Stacking of close-packed layers, with J₁, J₂, J₄, K and L

An infinite stack of close-packed layers has each layer in position A, B or C, unlike the one below. Let σᵢ = +1 if the step to layer i is A→B, B→C or C→A, and −1 otherwise. The energy is the sum over i of w = −J₁σᵢ₋₁σᵢ − J₂σᵢ₋₂σᵢ − J₄σᵢ₋₄σᵢ − Kσᵢ₋₅σᵢ₋₃σᵢ₋₂σᵢ − Lσᵢ₋₅σᵢ₋₄σᵢ₋₁σᵢ. Bound the least energy per layer, E₀, over all sequences, for (J₁, J₂, J₄, K, L) = (1, 2, −2, 1, −2), (−4, −3, 2, −3, −1) and (−1, −1, −1, −2, −2).

Call a layer h if its two neighbours have the same position, and c otherwise. Then σ changes sign exactly at the h layers, so the letters fix every term. A sequence is a walk v → v′ on 16 states, the last four symbols, and w(x) is the cost of appending x. For any function u, u(v′) − u(v) telescopes, so E₀ ≥ min [w + u(v′) − u(v)] over all steps. Any cycle's mean cost is an upper bound, and the best u reaches the minimum mean cycle.

For (1, 2, −2, 1, −2), no step is cheaper than appending c to hhcc, so E₀ ≥ −1 − 2 − 2 − 1 − 2 = −8. Let fₖ(v) = min [w + fₖ₋₁(v′)], with f₀ = 0, be the least cost of k steps from v.

v | w(c) | w(h) | f₁ | f₂ | f₃ | f₄ | f₅ | f₆
cccc | 0 | 0 | 0 | −2 | −8 | −8 | −12 | −20
ccch | 2 | −2 | −2 | −8 | −8 | −12 | −20 | −22
cchc | −4 | 4 | −4 | −6 | −8 | −10 | −12 | −16
cchh | 6 | −6 | −6 | −6 | −10 | −18 | −20 | −22
chcc | −2 | 2 | −2 | −4 | −6 | −8 | −12 | −12
chch | 4 | −4 | −4 | −4 | −6 | −10 | −16 | −18
chhc | 2 | −2 | −2 | −6 | −8 | −8 | −12 | −16
chhh | 0 | 0 | 0 | −4 | −12 | −14 | −16 | −18
hccc | −2 | 2 | −2 | −2 | −6 | −10 | −10 | −18
hcch | −4 | 4 | −4 | −8 | −10 | −12 | −14 | −16
hchc | −6 | 6 | −6 | −8 | −10 | −12 | −14 | −18
hchh | 0 | 0 | 0 | −2 | −6 | −12 | −14 | −16
hhcc | −8 | 8 | −8 | −10 | −10 | −14 | −18 | −18
hhch | 2 | −2 | −2 | −4 | −6 | −8 | −14 | −16
hhhc | −4 | 4 | −4 | −12 | −14 | −14 | −18 | −22
hhhh | −2 | 2 | −2 | −6 | −14 | −16 | −16 | −20

Cutting the walk into free pieces of k steps gives E₀ ≥ min fₖ/k = −8, −6, −14/3, −9/2, −4, −11/3. Karp's algorithm finds the cycle (cccchhh) = 14H, which gives E₀ ≤ −22/7, leaving gaps of 60%, 35%, 19%, 17%, 11%, 6.4%. Gaps are relative to the full range of the energy per layer, from the minimum to the maximum mean cycle, 57/7. Take u = min [fₖ + (22/7)k] over k = 0 to 6. Then no excess Δ = w + u(v′) − u(v) + 22/7 is negative:

v | u | Δ(c) | Δ(h)
cccc | −8/7 | 22/7 | 0
ccch | −30/7 | 60/7 | 0
cchc | −6/7 | 0 | 50/7
cchh | −38/7 | 102/7 | 0
chcc | 0 | 8/7 | 24/7
chch | −6/7 | 36/7 | 0
chhc | 0 | 2/7 | 8/7
chhh | −18/7 | 0 | 8/7
hccc | 0 | 0 | 6/7
hcch | −12/7 | 0 | 24/7
hchc | −20/7 | 0 | 78/7
hchh | 0 | 22/7 | 4/7
hhcc | −34/7 | 0 | 100/7
hhch | 0 | 16/7 | 8/7
hhhc | −40/7 | 0 | 90/7
hhhh | −32/7 | 0 | 36/7

Δ vanishes along chhh → hhhc → hhcc → hccc → cccc → ccch → cchh → chhh, which repeats (cccchhh), the polytype 14H with layers ABCABCBCBACBAB, so E₀ = (J₄ + 5L − J₁ − 3J₂ − 3K)/7 = −22/7. No other cycle ties. A cheapest fault, …(cccchhh) ccchhh (cccchhh)…, pays 6/7 on hccc → ccch. Now vary J₄ alone. As E₀ is concave, certificates at the crossings and limits (not shown) prove the whole table.

a ground state | E₀ | range
(ccch) = 8H | (3 + 2J₄)/2 | J₄ ≤ −23/4
(ccchhh) = 12H | (J₄ − 7)/3 | −23/4 ≤ J₄ ≤ −11/4
(cccchhh) = 14H | (J₄ − 20)/7 | −11/4 ≤ J₄ ≤ −1
(cccchhhh) = 24R | −3 | −1 ≤ J₄ ≤ 1
(c) = 3C | −2 − J₄ | J₄ ≥ 1

For (−4, −3, 2, −3, −1), no step is cheaper than appending h to cchc, so E₀ ≥ −4 − 3 − 2 − 3 − 1 = −13.

v | w(c) | w(h) | f₁ | f₂ | f₃ | f₄ | f₅ | f₆
cccc | 9 | −9 | −9 | −10 | −21 | −24 | −25 | −32
ccch | 1 | −1 | −1 | −12 | −15 | −16 | −23 | −24
cchc | 13 | −13 | −13 | −16 | −17 | −24 | −25 | −32
cchh | −3 | 3 | −3 | −6 | −11 | −16 | −19 | −22
chcc | 7 | −7 | −7 | −12 | −15 | −18 | −23 | −28
chch | 3 | −3 | −3 | −4 | −11 | −12 | −19 | −24
chhc | 3 | −3 | −3 | −8 | −13 | −16 | −19 | −24
chhh | 7 | −7 | −7 | −8 | −15 | −20 | −25 | −28
hccc | 1 | −1 | −1 | −8 | −13 | −20 | −23 | −24
hcch | 5 | −5 | −5 | −8 | −11 | −16 | −21 | −24
hchc | 5 | −5 | −5 | −8 | −9 | −16 | −17 | −24
hchh | 1 | −1 | −1 | −8 | −9 | −16 | −21 | −26
hhcc | 11 | −11 | −11 | −16 | −19 | −22 | −27 | −32
hhch | −5 | 5 | −5 | −10 | −13 | −14 | −21 | −22
hhhc | 7 | −7 | −7 | −12 | −17 | −20 | −21 | −28
hhhh | −1 | 1 | −1 | −8 | −13 | −18 | −21 | −22

So E₀ ≥ min fₖ/k = −13, −8, −7, −6, −27/5, −16/3. Karp's algorithm finds the cycle (chchhhh) = 14H, which gives E₀ ≤ −29/7, leaving gaps of 67%, 29%, 22%, 14%, 9.6%, 9.1%. Gaps are relative to the full range, 92/7. Take u = min [fₖ + (29/7)k] over k = 0 to 6. Then no excess Δ = w + u(v′) − u(v) + 29/7 is negative:

v | u | Δ(c) | Δ(h)
cccc | −60/7 | 92/7 | 0
ccch | −26/7 | 0 | 48/7
cchc | −62/7 | 156/7 | 0
cchh | 0 | 4/7 | 20/7
chcc | −26/7 | 80/7 | 0
chch | 0 | 44/7 | 0
chhc | −4/7 | 0 | 0
chhh | −30/7 | 76/7 | 0
hccc | −24/7 | 0 | 20/7
hcch | −6/7 | 8/7 | 0
hchc | −6/7 | 44/7 | 0
hchh | −8/7 | 40/7 | 0
hhcc | −54/7 | 136/7 | 0
hhch | −12/7 | 0 | 68/7
hhhc | −32/7 | 8 | 0
hhhh | −10/7 | 0 | 36/7

Δ vanishes along hhhh → hhhc → hhch → hchc → chch → hchh → chhh → hhhh, which repeats (chchhhh), the polytype 14H with layers ABCBABABACABAB, so E₀ = (3J₁ + J₂ + J₄ + 5K + L)/7 = −29/7. No other cycle ties. A cheapest fault, …(chchhhh) h (chchhhh)…, pays 36/7 on hhhh → hhhh. Now vary J₂ alone.

a ground state | E₀ | range
(ch) = 4H | 2 + J₂ | J₂ ≤ −8
(chchh) = 10H | (3J₂ − 6)/5 | −8 ≤ J₂ ≤ −11/2
(chchhhh) = 14H | (J₂ − 26)/7 | −11/2 ≤ J₂ ≤ −2
(cchh) = 12R | −4 | −2 ≤ J₂ ≤ 2
(h) = 2H | −2 − J₂ | J₂ ≥ 2

For (−1, −1, −1, −2, −2), no step is cheaper than appending h to cccc, so E₀ ≥ −1 − 1 − 1 − 2 − 2 = −7.

v | w(c) | w(h) | f₁ | f₂ | f₃ | f₄ | f₅
cccc | 7 | −7 | −7 | −8 | −13 | −18 | −19
ccch | −1 | 1 | −1 | −6 | −11 | −12 | −15
cchc | 5 | −5 | −5 | −10 | −11 | −14 | −19
cchh | 1 | −1 | −1 | −4 | −9 | −12 | −15
chcc | 1 | −1 | −1 | −2 | −7 | −12 | −13
chch | 5 | −5 | −5 | −6 | −9 | −14 | −17
chhc | 3 | −3 | −3 | −6 | −9 | −10 | −11
chhh | 3 | −3 | −3 | −8 | −11 | −14 | −17
hccc | −1 | 1 | −1 | −8 | −9 | −14 | −19
hcch | −1 | 1 | −1 | −6 | −11 | −12 | −15
hchc | −3 | 3 | −3 | −4 | −5 | −10 | −15
hchh | 1 | −1 | −1 | −4 | −9 | −12 | −15
hhcc | 1 | −1 | −1 | −2 | −7 | −12 | −13
hhch | −3 | 3 | −3 | −6 | −7 | −8 | −13
hhhc | 3 | −3 | −3 | −6 | −9 | −10 | −11
hhhh | −5 | 5 | −5 | −8 | −11 | −14 | −15

So E₀ ≥ min fₖ/k = −7, −5, −13/3, −9/2, −19/5. Karp's algorithm finds the cycle (cchchhhhch) = 10H, which gives E₀ ≤ −3, leaving gaps of 40%, 20%, 13%, 15%, 8.0%. Gaps are relative to the full range, 10. Take u = min [fₖ + 3k] over k = 0 to 5. Then no excess Δ = w + u(v′) − u(v) + 3 is negative:

v | u | Δ(c) | Δ(h)
cccc | −6 | 10 | 0
ccch | −2 | 0 | 6
cchc | −4 | 12 | 0
cchh | 0 | 4 | 0
chcc | 0 | 0 | 0
chch | −2 | 10 | 0
chhc | 0 | 6 | 0
chhh | −2 | 8 | 0
hccc | −4 | 0 | 6
hcch | −2 | 0 | 6
hchc | 0 | 0 | 4
hchh | 0 | 4 | 0
hhcc | 0 | 0 | 0
hhch | 0 | 0 | 6
hhhc | 0 | 6 | 0
hhhh | −2 | 0 | 8

Δ vanishes along hhch → hchc → chcc → hcch → cchc → chch → hchh → chhh → hhhh → hhhc → hhch, which repeats (cchchhhhch), the polytype 10H with layers ABCACBCBCB, so E₀ = (J₁ + J₂ + J₄ + 3K + 3L)/5 = −3. Other cycles, such as (cccchchhhhch) = 36R, have no excess either. In all, 14 steps on 13 states lie on such cycles. The largest eigenvalue of their adjacency matrix is the root 1.0652 of x¹² − x² − 1, whose logarithm, 0.063, is the residual entropy per layer. Now vary J₄ alone.

a ground state | E₀ | range
(chhh) = 8H | (3 + 2J₄)/2 | J₄ ≤ −27/4
(chhhh) = 15R | (3J₄ − 6)/5 | −27/4 ≤ J₄ ≤ −11/2
(cccchchhhhch) = 36R | (J₄ − 8)/3 | −11/2 ≤ J₄ ≤ −1
(cchchhhhch) = 10H | (J₄ − 14)/5 | −1 ≤ J₄ ≤ 3/2
(cchchhch) = 8H | −5/2 | 3/2 ≤ J₄ ≤ 5/2
(cchh) = 12R | −J₄ | J₄ ≥ 5/2